Building Bazley's bound for ¹A₁, ³B₂ and ³B₁ in He₄⁶⁺ (butterfly, R = 1.25 bohr)

Two electrons move in the continuum around fixed nuclei: two equilateral triangles of side R share the edge He(1)–He(2) and have their tips at He(3) and He(4), with a dihedral angle of 120°, where R = 1.25. In atomic units Ĥ = h₁ + h₂ + 1/r₁₂, with h = −∇²/2 − 2/r_He(1) − 2/r_He(2) − 2/r_He(3) − 2/r_He(4). Energies omit the nuclear repulsion, 5·4/1.25 + 4/1.875 ≈ 18.133. The point group is C2v, with He(1) at (0.63, 0, −0.27), He(2) at (−0.63, 0, −0.27), He(3) at (0, 0.94, 0.27) and He(4) at (0, −0.94, 0.27). In each of the sectors ¹A₁ (totally symmetric), ³B₂ (transforming like y) and ³B₁ (transforming like x), the levels are E₀ ≤ E₁ ≤ …, with each multiplet counted once. Which configurations carry the lower bound on E₀?

Bounds are rounded outwards (lower ones down, upper ones up). Gaps and percentages come from the printed numbers.

The states of h below −1.48 are counted by the eigenvalues above 1 of its Birman–Schwinger kernel. Expanding that in 2024 Sturmians, with a bound on the rest, shows that eigenvalue number 30 is at most 0.972, so there are only 29: 12×a₁ + 7×b₂ + 7×b₁ + 3×a₂. Gaussian orbitals |i⟩ approximate those, and 5×a₁ + 3×b₂ + 3×b₁ + a₂ more, marked °, allow for correlation. Bounds on their residuals prove h ≥ Σ eᵢ|i⟩⟨i| − 1.48(1 − P), where P projects on all 41. These are the main ones used below, with their radius about the centre of charge, their mean inverse distance from each kind of centre (which shows where they sit) and their e:

orbital | √⟨r²⟩ | ⟨1/r_He(1)⟩ | ⟨1/r_He(3)⟩ | e
1a₁ | 0.839 | 1.40 | 1.03 | −7.646
1b₂ | 1.13 | 0.85 | 1.44 | −5.982
1b₁ | 1.01 | 1.58 | 0.78 | −5.793
2a₁ | 1.16 | 1.05 | 1.16 | −5.179
3a₁ | 1.4 | 0.82 | 0.88 | −3.993
4a₁ | 1.7 | 0.75 | 0.65 | −3.482
1a₂ | 1.6 | 0.73 | 0.72 | −3.289
3b₂ | 2.2 | 0.52 | 0.62 | −2.765
3b₁ | 2.2 | 0.67 | 0.49 | −2.747
9a₁ | 3.0 | 0.46 | 0.42 | −1.984
7b₂ | 3.8 | 0.34 | 0.37 | −1.637
15a₁° | 2.2 | 0.81 | 0.90 | −0.970
10b₂° | 2.4 | 0.69 | 0.89 | −0.587
10b₁° | 2.2 | 1.22 | 0.62 | −0.528

Without repulsion a configuration has its bare energy, the sum of its e. A state with an electron outside P is only known to lie above −7.646 − 1.48 = −9.126, a ceiling on every bound from these orbitals. Bazley's projection restores part of the repulsion: by Cauchy–Schwarz, 1/r₁₂ is at least the operator that is (Q r₁₂ Q)⁻¹ on a set Q of configurations and 0 elsewhere, so that replacement lowers every level. A bound is set either by an eigenvalue of the matrix inside Q or by something left outside. Q starts from the lowest configuration. Each later step adds the lowest one outside if that holds the bound down, and otherwise the one that gains most at that step. The first few give a certificate: with their bare energies D on a diagonal and a rounded matrix M ≥ Q r₁₂ Q, completing squares in D + M⁻¹ − x leaves as many negative ones as there are eigenvalues below x. That is done with the exact M⁻¹ and shown rounded, without terms under 0.0005, and rounding M and x can leave it a little below the table's row for the same configurations. The conclusions use each table's last row, and not these short certificates.

¹A₁ has 17·18/2 (a₁⊗a₁) + 10·11/2 (b₂⊗b₂) + 10·11/2 (b₁⊗b₁) + 4·5/2 (a₂⊗a₂) = 273 configurations. From above, 256 correlated Gaussians give −14.1800, which leaves 1.1120 to recover from bare (1a₁)².

added to Q | its bare energy | bound set by | E₀ ≥ | recovered
(1a₁)² | −7.646 − 7.646 = −15.292 | Q's matrix | −14.372 | 82.7%
(1b₁)² | −5.793 − 5.793 = −11.586 | Q's matrix | −14.348 | 84.9%
(1b₂)² | −5.982 − 5.982 = −11.964 | Q's matrix | −14.328 | 86.7%
1a₁ 4a₁ | −7.646 − 3.482 = −11.128 | Q's matrix | −14.310 | 88.3%
(2a₁)² | −5.179 − 5.179 = −10.358 | Q's matrix | −14.300 | 89.2%
1a₁ 3a₁ | −7.646 − 3.993 = −11.639 | Q's matrix | −14.293 | 89.8%
1a₁ 2a₁ | −7.646 − 5.179 = −12.825 | Q's matrix | −14.289 | 90.2%
all 273 |  | Q's matrix | −14.225 | 96.0%

For the first three, with x = −14.329:

rows of M | rows of M⁻¹, to four decimals | diagonal of D + M⁻¹ − x
1.087  −0.210  −0.201 | 0.9774  0.1631  0.1404 | 0.0144
−0.210  1.265  −0.008 | 0.1631  0.8178  0.0279 | 3.5608
−0.201  −0.008  1.409 | 0.1404  0.0279  0.7299 | 3.0949

The quadratic form is about 3.561(v₂ + 0.046v₁ + 0.008v₃)² + 3.095(v₃ + 0.045v₁)² + 0.0007v₁². Outside Q nothing is below 1a₁ 2a₁ at −12.825, so E₀ ≥ −14.329, against the table's −14.328.

³B₂ has 17·10 (a₁⊗b₂) + 10·4 (b₁⊗a₂) = 210 configurations. From above, 256 correlated Gaussians give −12.8878, which leaves 0.7402 to recover from bare 1a₁ 1b₂.

added to Q | its bare energy | bound set by | E₀ ≥ | recovered
1a₁ 1b₂ | −7.646 − 5.982 = −13.628 | Q's matrix | −12.967 | 89.3%
1b₂ 3a₁ | −5.982 − 3.993 = −9.975 | Q's matrix | −12.953 | 91.2%
1a₁ 3b₂ | −7.646 − 2.765 = −10.411 | Q's matrix | −12.947 | 92.0%
1b₂ 2a₁ | −5.982 − 5.179 = −11.161 | Q's matrix | −12.941 | 92.8%
1b₂ 4a₁ | −5.982 − 3.482 = −9.464 | Q's matrix | −12.937 | 93.4%
1a₁ 10b₂° | −7.646 − 0.587 = −8.233 | Q's matrix | −12.934 | 93.8%
1a₁ 7b₂ | −7.646 − 1.637 = −9.283 | Q's matrix | −12.931 | 94.2%
all 210 |  | Q's matrix | −12.905 | 97.7%

For the first three, with x = −12.948:

rows of M | rows of M⁻¹, to four decimals | diagonal of D + M⁻¹ − x
1.513  −0.259  −0.206 | 0.6850  0.0949  0.0576 | 0.0050
−0.259  1.803  0.111 | 0.0949  0.5694  −0.0193 | 3.5424
−0.206  0.111  2.267 | 0.0576  −0.0193  0.4473 | 2.9843

The quadratic form is about 3.542(v₂ + 0.027v₁ − 0.005v₃)² + 2.984(v₃ + 0.019v₁)² + 0.0013v₁². Outside Q nothing is below 1b₂ 2a₁ at −11.161, so E₀ ≥ −12.948, against the table's −12.947.

³B₁ has 17·10 (a₁⊗b₁) + 10·4 (b₂⊗a₂) = 210 configurations. From above, 256 correlated Gaussians give −12.6419, which leaves 0.7971 to recover from bare 1a₁ 1b₁.

added to Q | its bare energy | bound set by | E₀ ≥ | recovered
1a₁ 1b₁ | −7.646 − 5.793 = −13.439 | Q's matrix | −12.730 | 88.9%
1b₁ 4a₁ | −5.793 − 3.482 = −9.275 | Q's matrix | −12.711 | 91.3%
1a₁ 3b₁ | −7.646 − 2.747 = −10.393 | Q's matrix | −12.705 | 92.1%
1b₁ 9a₁ | −5.793 − 1.984 = −7.777 | Q's matrix | −12.702 | 92.5%
1b₁ 15a₁° | −5.793 − 0.970 = −6.763 | Q's matrix | −12.697 | 93.1%
1b₂ 1a₂ | −5.982 − 3.289 = −9.271 | Q's matrix | −12.694 | 93.5%
1a₁ 10b₁° | −7.646 − 0.528 = −8.174 | Q's matrix | −12.691 | 93.8%
all 210 |  | Q's matrix | −12.663 | 97.4%

For the first three, with x = −12.707:

rows of M | rows of M⁻¹, to four decimals | diagonal of D + M⁻¹ − x
1.410  −0.287  0.183 | 0.7370  0.1021  −0.0537 | 0.0050
−0.287  1.971  −0.193 | 0.1021  0.5260  0.0386 | 3.9580
0.183  −0.193  2.146 | −0.0537  0.0386  0.4740 | 2.7880

The quadratic form is about 3.958(v₂ + 0.026v₁ + 0.010v₃)² + 2.788(v₃ − 0.020v₁)² + 0.0013v₁². Outside Q nothing is below 1b₁ 2a₁ at −10.972, so E₀ ≥ −12.707, against the table's −12.705.

Taking out of the full Q every configuration with an orbital of one symmetry lowers the bounds by:

orbitals | ¹A₁ | ³B₂ | ³B₁
a₁ | 1.067 (to bare (1a₁)²) | 0.723 (to bare 1a₁ 1b₂) | 0.776 (to bare 1a₁ 1b₁)
b₁ | 0.038 | 0.006 | 0.776 (to bare 1a₁ 1b₁)
b₂ | 0.032 | 0.723 (to bare 1a₁ 1b₂) | 0.007
a₂ | 0.003 | 0.006 | 0.007

The full bounds took 26 s. In the vector that attains each (uncertified), the slack comes from the projected repulsion and from replacing h by e. Those two parts reach from the unrounded bound up to that vector's own true energy, and so need not add up to the gap to the Gaussians' upper bound. That gap is also given relative to the ionization energy (the ion's ground energy, from a separate trial function, less this level's upper bound: −7.641 + 14.180 = 6.539 for ¹A₁, −7.641 + 12.887 = 5.246 for ³B₂, −7.641 + 12.641 = 5.000 for ³B₁).

sector | leading weights | true − projected repulsion | ⟨h₁ + h₂⟩ − bare | gap
¹A₁ | (1a₁)² 0.986, (1b₁)² 0.0033, (1b₂)² 0.0030 | 1.0545 − 1.0148 = 0.0397 | 0.0109 | 0.0450 (0.69%)
³B₂ | 1a₁ 1b₂ 0.995, 1b₂ 2a₁ 0.0013, 1b₂ 3a₁ 0.0010 | 0.7144 − 0.7083 = 0.0061 | 0.0114 | 0.0172 (0.33%)
³B₁ | 1a₁ 1b₁ 0.996, 1b₁ 4a₁ 0.0012, 1a₁ 3b₁ 0.00077 | 0.7707 − 0.7622 = 0.0085 | 0.0129 | 0.0211 (0.42%)